Casimir bounds for spins 1 on a 9-site fragment of the face-centred cubic lattice

All 9 sites have spin s = 1. H = Σ J Sᵢ·Sⱼ over 18 bonds:
J = 4 on 1–2, 1–3, 1–5, 2–3, 2–5, 2–6, 3–5, 3–7, 4–6, 4–7, 6–8, 7–9, 8–9
J = 1 on 2–4, 3–4, 5–6, 5–7, 6–7
Bound E₀, the lowest of its 19,683 energies, by splitting H into solvable pieces.

Bounds are rounded outwards (lower ones down, upper ones up). Gaps, the slack and its shares come from the printed numbers.

If H is a sum of pieces, E₀ is at least the sum of their lowest eigenvalues. S(A) sums the spins on the sites A, so S(A)² = Σ s(s+1) + 2Σ Sᵢ·Sⱼ. Two such spins of sizes a and b, coupled to c (written a ⊗ b → c), have S(A)·S(B) = [c(c+1) − a(a+1) − b(b+1)]/2. Images are under (2 3)(6 7)(8 9).

Minimizing each bond, E₀ ≥ −13×4×1×(1 + 1) − 5×1×(1 + 1) = −114. That would need S₂·S(1,3,4,5,6) = −5×2 = −10, below its minimum −6.

A star is a site with some of its neighbours. A linear program shares the couplings among stars:
  2 S₂·S(1,3,5,6) ≥ −2×1×(4 + 1) = −10; likewise S₃·S(1,2,5,7)
  S₅·S(1,2,3,6) ≥ −1×(4 + 1) = −5; likewise S₅·S(1,2,3,7)
  0.5 S₆·S(2,4,7,8) ≥ −0.5×1×(4 + 1) = −2.5; likewise S₇·S(3,4,6,9)
  2 S₁·S(2,3,5) ≥ −2×1×(3 + 1) = −8
  S₄·S(2,6,7) ≥ −1×(3 + 1) = −4; likewise S₄·S(3,6,7)
  1.5 S₆·S(2,4,8) ≥ −1.5×1×(3 + 1) = −6; likewise S₇·S(3,4,9)
  2 S₈·S(6,9) ≥ −2×1×(2 + 1) = −6; likewise S₉·S(7,8)
Pairs in several pieces get their full J: 2×2 = 4 on 1–2, 2–3, 8–9; 2 + 2×1 = 4 on 1–5, 2–5; 2 + 1.5 + 0.5 = 4 on 2–6, 6–8; 1.5 + 2×1 + 0.5 = 4 on 4–6; 2×0.5 = 1 on 6–7 (and pairs equivalent by symmetry). So E₀ ≥ −2×10 − 2×5 − 2×2.5 − 8 − 2×4 − 2×6 − 2×6 = −75. No weights do better: ⟨Sᵢ·Sⱼ⟩ = −1 on 1–2, 1–3, 2–4, 2–5, 2–6, 3–4, 3–5, 3–7, 5–6, 5–7, 6–7; −2 on 1–5, 2–3; −1.5 on 4–6, 4–7, 6–8, 7–9, 8–9 obeys all such inequalities at this energy. But it makes S(1,2,3,5)² = 8 + 2×(−4×1 − 2×2) = −8, below its minimum 0.

Adding triangles and tetrahedra:
  0.5 S₆·S(2,4,5,7) ≥ −0.5×1×(4 + 1) = −2.5; likewise S₇·S(3,4,5,6)
  2 S(1,2,3,5)² ≥ 0
  0.5 S₆·S(2,4,5) ≥ −0.5×1×(3 + 1) = −2; likewise S₇·S(3,4,5)
  2 S₆·S(2,4,8) ≥ −2×1×(3 + 1) = −8; likewise S₇·S(3,4,9)
  0.5 S(2,4,6)² ≥ 0; likewise S(3,4,7)²
  2 S₈·S(6,9) ≥ −2×1×(2 + 1) = −6; likewise S₉·S(7,8)
Pairs in several pieces get their full J: 2 + 1 + 2×0.5 = 4 on 2–6, 4–6; 2×0.5 = 1 on 5–6, 6–7; 2×2 = 4 on 6–8, 8–9 (and pairs equivalent by symmetry). Subtract the squares' s(s+1) terms, 11×2 = 22. So E₀ ≥ −2×2.5 − 2×2 − 2×8 − 2×6 − 22 = −59. Bicliques such as S(2,7)·S(3,4,5,6) gain nothing.

S(A)², S(B)² and S(A)·S(B) commute, so mixed pieces are solvable too, bonded or not:
  S₂·S(1,3,5,6) + 0.25 S(1,3,5,6)² is least at 1 ⊗ 2 → 1: (−3) + 0.25×6 = −1.5 [2 images]
  0.5 S(2,5)·S(1,3,6) + 0.355 S(2,5)² + 0.155 S(1,3,6)² is least at 2 ⊗ 3 → 1: 0.5×(−8) + 0.355×6 + 0.155×12 = −0.01 [2 images]
  1.29 S(1,5)·S(2,3) + S(1,5)² + 0.5 S(2,3)² is least at 0 ⊗ 0 → 0: 1.29×0 + 0 + 0.5×0 = 0
  0.5 S(2,7)·S(4,6) + 0.75 S(4,6)² is least at 2 ⊗ 1 → 1: 0.5×(−3) + 0.75×2 = 0 [2 images]
  2 S₆·S(2,4,8) + 0.25 S(2,4,8)² is least at 1 ⊗ 3 → 2: 2×(−4) + 0.25×12 = −5 [2 images]
  −0.81 S₆·S(1,3) + 0.2 S(1,3)² is least at 1 ⊗ 2 → 3: −0.81×2 + 0.2×6 = −0.42 [2 images]
  2 S₈·S(6,9) ≥ −2×1×(2 + 1) = −6; likewise S₉·S(7,8)
  −0.5 S₂·S₈ ≥ −0.5×1×1 = −0.5; likewise S₃·S₉
  −0.5 S₄·S₈ ≥ −0.5×1×1 = −0.5; likewise S₄·S₉
Pairs in several pieces get their full J: 1.29 + 1 + 2×0.5 + 0.4 + 0.31 = 4 on 1–2; 2 + 4×0.5 = 4 on 1–5; 0.5 + 0.31 − 0.81 = 0 on 1–6, 2–7; 3×1 + 2×0.5 = 4 on 2–3; 2×0.5 = 1 on 2–4, 5–6, 6–7; 1.29 + 1 + 0.71 + 2×0.5 = 4 on 2–5; 2 + 1 + 2×0.5 = 4 on 2–6; 0.5 − 0.5 = 0 on 2–8, 4–8; 2 + 1.5 + 0.5 = 4 on 4–6; 2×2 = 4 on 6–8, 8–9 (and pairs equivalent by symmetry). Subtract the squares' s(s+1) terms, 12.65×2 = 25.3. So E₀ ≥ −2×1.5 − 2×0.01 − 2×5 − 2×0.42 − 2×6 − 2×0.5 − 2×0.5 − 25.3 = −53.16.

Any state's mean energy bounds E₀ from above. A collinear state with 2, 5, 7, 8 down frustrates 1–3, 2–5, 3–4, 4–6, 5–7 and gives −10×4 − 3×1 + 2×1 + 3×4 = −29. In a coupled state Sᵢ acts as gᵢS(A) (projection theorem), with g = 1 at first. Joining A to B adds the energy K times the product S(A)·S(B), where K = Σ J gᵢgⱼ over the bonds between them:
  Align S(2,7) to 2: g = 1/2.
  Align S(6,9) to 2: g = 1/2.
  S(2,7) with S₃, 2 ⊗ 1 → 1: product (2 − 6 − 2)/2 = −3, K = 2×4×(1/2) = 4, energy −12; g scales by (6 − 3)/2 = 3/2 and −1/2.
  S(2,3,7) with S₄, 1 ⊗ 1 → 1: product (2 − 2 − 2)/2 = −1, K = 1×(3/4) + 1×(−1/2) + 4×(3/4) = 3.25, energy −3.25; g scales by 1/2 and 1/2.
  S₁ with S₅, 1 ⊗ 1 → 0: product (0 − 2 − 2)/2 = −2, K = 4, energy −8.
  S(2,3,4,7) with S₈, 1 ⊗ 1 → 2: product (6 − 2 − 2)/2 = 1, K = 0, energy 0; g scales by 1/2 and 1/2.
  S(2,3,4,7,8) with S(6,9), 2 ⊗ 2 → 0: product (0 − 6 − 6)/2 = −6, K = 2×4×(3/16)×(1/2) + 4×(1/4)×(1/2) + 1×(3/16)×(1/2) + 2×4×(1/2)×(1/2) = 107/32, energy −20.0625.
So E₀ ≤ −12 − 3.25 − 8 − 20.0625 = −43.3125, with S = 0.

method | certified E₀ | relative gap to −46.786
18 bonds | ≥ −114.000 | 144%
+ 147 stars | ≥ −75.000 | 60%
+ 12 triangles and tetrahedra | ≥ −59.000 | 26%
+ 40 bicliques | ≥ −59.000 | 26%
17 pieces as above | ≥ −53.160 | 14%
best mixed pieces found (0.4 s) | ≥ −50.804 | 8.6%
SDP, ⟨O†O⟩ ≥ 0 for O linear in the spins (21 moments, <0.1 s) | ≥ −63.623 | 36%
SDP, O quadratic (372 moments, 0.1 s) | ≥ −47.857 | 2.3%
collinear | ≤ −29.000 | 38%
coupled | ≤ −43.312 | 7.4%
diagonalization (blocks ≤ 750, 0.3 s) | −46.787 to −46.786 | 0

Uncertified ⟨Sᵢ·Sⱼ⟩, averaged over images, in the ground state (coupled state in brackets): −0.031 (0.000) on 1–2, −1.956 (−2.000) on 1–5, −1.607 (−1.500) on 2–3, −0.024 (−0.125) on 2–4, 0.021 (0.000) on 2–5, −1.022 (−1.031) on 2–6, −1.035 (−0.750) on 4–6, −0.289 (0.000) on 5–6, −0.217 (−0.563) on 6–7, −1.103 (−1.031) on 6–8, −1.582 (−1.500) on 8–9. The last split's slack, −46.786 + 53.16 = 6.374, divides among its pieces by how far their means in that state (from unrounded correlations) exceed their minima:
piece | mean | minimum | share with images
2 S₈·S(6,9) | −5.37 | −6 | 20%
2 S₆·S(2,4,8) + 0.25 S(2,4,8)² | −4.40 | −5 | 19%
−0.5 S₄·S₈ | −0.04 | −0.5 | 14%
−0.81 S₆·S(1,3) + 0.2 S(1,3)² | −0.02 | −0.42 | 13%
0.5 S(2,7)·S(4,6) + 0.75 S(4,6)² | 0.30 | 0 | 9%
S₂·S(1,3,5,6) + 0.25 S(1,3,5,6)² | −1.27 | −1.5 | 7%
0.5 S(2,5)·S(1,3,6) + 0.355 S(2,5)² + 0.155 S(1,3,6)² | 0.22 | −0.01 | 7%
1.29 S(1,5)·S(2,3) + S(1,5)² + 0.5 S(2,3)² | 0.45 | 0 | 7%
−0.5 S₂·S₈ | −0.40 | −0.5 | 3%
Rounding makes the shares total 99%.

Diagonalization finds S = 0 for the ground state. It puts other total spins, led by 1, above −45.677, so at least 1.109 higher.